Five strictly correlated electrons in a row of three Gaussian dots

On a continuous line, the density ρ is a sum of normalized peaks, with weights 1 for exp(−x²), 3.1 for exp(−(x − 2)²) and 0.9 for exp(−2(x − 6)²). Pairs at distance d repel with w = 1/d. V is the least mean repulsion of any plan, a joint distribution of the five positions with density ρ.

Bounds on the repulsion are rounded outwards (lower ones down, upper ones up), but the terms of a sum to the nearest. Gaps come from the printed numbers.

Let N(x) be the mean number to the left of x. For falling, convex w, Seidl's plan is optimal (Colombo, De Pascale and Di Marino): draw t uniformly from (0, 1), and put the electrons where N(x) = t, t + 1, t + 2, t + 3 and t + 4. It keeps the count in every interval as steady as whole numbers allow. Here the electrons' territories meet at x = 0.79, 1.68, 2.26 and 3.31.

To bound its energy, cut t into K equal slices. Since w is convex, a pair's mean repulsion in a slice is at least w at its mean distance (Jensen), and at most the chord of w there, drawn across all distances that the positions' ranges allow (w at the least, if they are unbounded). For K = 5, with the chords from unrounded positions:
t | ranges of the positions | mean positions | repulsion ≥ | ≤
0 to 0.2 | −∞ to −0.60, 0.79 to 1.04, 1.68 to 1.80, 2.26 to 2.39, 3.31 to 5.39 | −0.990, 0.918, 1.741, 2.326, 4.366 | 0.524 + 0.366 + 0.302 + 0.187 + 1.215 + 0.710 + 0.290 + 1.709 + 0.381 + 0.490 ≥ 6.17 | 7.06
0.2 to 0.4 | −0.60 to −0.18, 1.04 to 1.24, 1.80 to 1.92, 2.39 to 2.53, 5.39 to 5.78 | −0.379, 1.145, 1.858, 2.460, 5.608 | 0.656 + 0.447 + 0.352 + 0.167 + 1.403 + 0.760 + 0.224 + 1.661 + 0.267 + 0.318 ≥ 6.25 | 6.47
0.4 to 0.6 | −0.18 to 0.15, 1.24 to 1.41, 1.92 to 2.03, 2.53 to 2.70, 5.78 to 6.07 | −0.013, 1.327, 1.973, 2.613, 5.929 | 0.7463 + 0.5035 + 0.3808 + 0.1683 + 1.5480 + 0.7776 + 0.2173 + 1.5625 + 0.2528 + 0.3016 ≥ 6.45 | 6.67
0.6 to 0.8 | 0.15 to 0.48, 1.41 to 1.55, 2.03 to 2.14, 2.70 to 2.92, 6.07 to 6.38 | 0.317, 1.481, 2.087, 2.803, 6.219 | 0.859 + 0.565 + 0.402 + 0.169 + 1.650 + 0.756 + 0.211 + 1.397 + 0.242 + 0.293 ≥ 6.54 | 6.77
0.8 to 1 | 0.48 to 0.79, 1.55 to 1.68, 2.14 to 2.26, 2.92 to 3.31, 6.38 to ∞ | 0.636, 1.616, 2.204, 3.086, 6.670 | 1.020 + 0.638 + 0.408 + 0.166 + 1.701 + 0.680 + 0.198 + 1.134 + 0.224 + 0.279 ≥ 6.44 | 6.81

Averaging over the slices, with the last upper bound standing for V in gap/V:
K | V ≥ | V ≤ | gap/V | time
1 | 6.23 | no bound | – | 0.01 s
2 | 6.32 | 8.71 | 37% | 0.02 s
5 | 6.370 | 6.756 | 6.0% | 0.05 s
20 | 6.4111 | 6.4400 | 0.45% | 0.2 s
100 | 6.41304 | 6.41509 | 0.032% | 0.8 s
500 | 6.413200 | 6.413398 | 0.0031% | 4 s

The dual certificate is the Kantorovich potential u, whose slope at x is the leftward force from the other electrons when one is at x. With u(−∞) = 0, uncertified and from unrounded positions:
x | ρ | N(x) | the others | u′ | u
−1.5 | 0.059 | 0.017 | 0.8, 1.7, 2.3, 3.4 | 0.40 | 1.22
−1 | 0.21 | 0.079 | 0.9, 1.7, 2.3, 3.7 | 0.55 | 1.46
−0.5 | 0.44 | 0.240 | 1.1, 1.8, 2.4, 5.5 | 0.73 | 1.77
0 | 0.60 | 0.507 | 1.3, 2.0, 2.6, 5.9 | 0.99 | 2.20
0.5 | 0.62 | 0.813 | 1.6, 2.2, 2.9, 6.4 | 1.45 | 2.80
1 | 0.85 | 1.165 | −0.7, 1.8, 2.4, 5.3 | 1.88 | 3.65
1.5 | 1.4 | 1.726 | 0.4, 2.1, 2.8, 6.3 | 2.60 | 4.82
2 | 1.8 | 2.548 | 0.1, 1.4, 2.7, 6.0 | −0.35 | 5.51
2.5 | 1.4 | 3.357 | −0.3, 1.2, 1.9, 5.7 | −3.32 | 4.38
3 | 0.64 | 3.856 | 0.6, 1.6, 2.2, 6.5 | −2.07 | 3.01
3.5 | 0.18 | 4.047 | −1.2, 0.9, 1.7, 2.3 | −1.19 | 2.23
4 | 0.032 | 4.093 | −0.9, 0.9, 1.7, 2.3 | −0.70 | 1.77
4.5 | 0.011 | 4.101 | −0.9, 0.9, 1.7, 2.3 | −0.46 | 1.49
5 | 0.097 | 4.120 | −0.8, 0.9, 1.8, 2.3 | −0.33 | 1.30
5.5 | 0.44 | 4.243 | −0.5, 1.1, 1.8, 2.4 | −0.26 | 1.15
6 | 0.72 | 4.550 | 0.1, 1.4, 2.0, 2.7 | −0.23 | 1.03
6.5 | 0.44 | 4.857 | 0.6, 1.6, 2.2, 3.0 | −0.21 | 0.93
7 | 0.097 | 4.980 | 0.8, 1.7, 2.3, 3.2 | −0.18 | 0.83

Moving the peaks, with their shapes fixed (K = 200):
centres | V ≥ | V ≤
0, 1, 3 | 8.9839 | 8.9852
0, 1.5, 4.5 | 7.39227 | 7.39313
0, 3, 9 | 5.42443 | 5.42515
0, 4, 12 | 4.97596 | 4.97670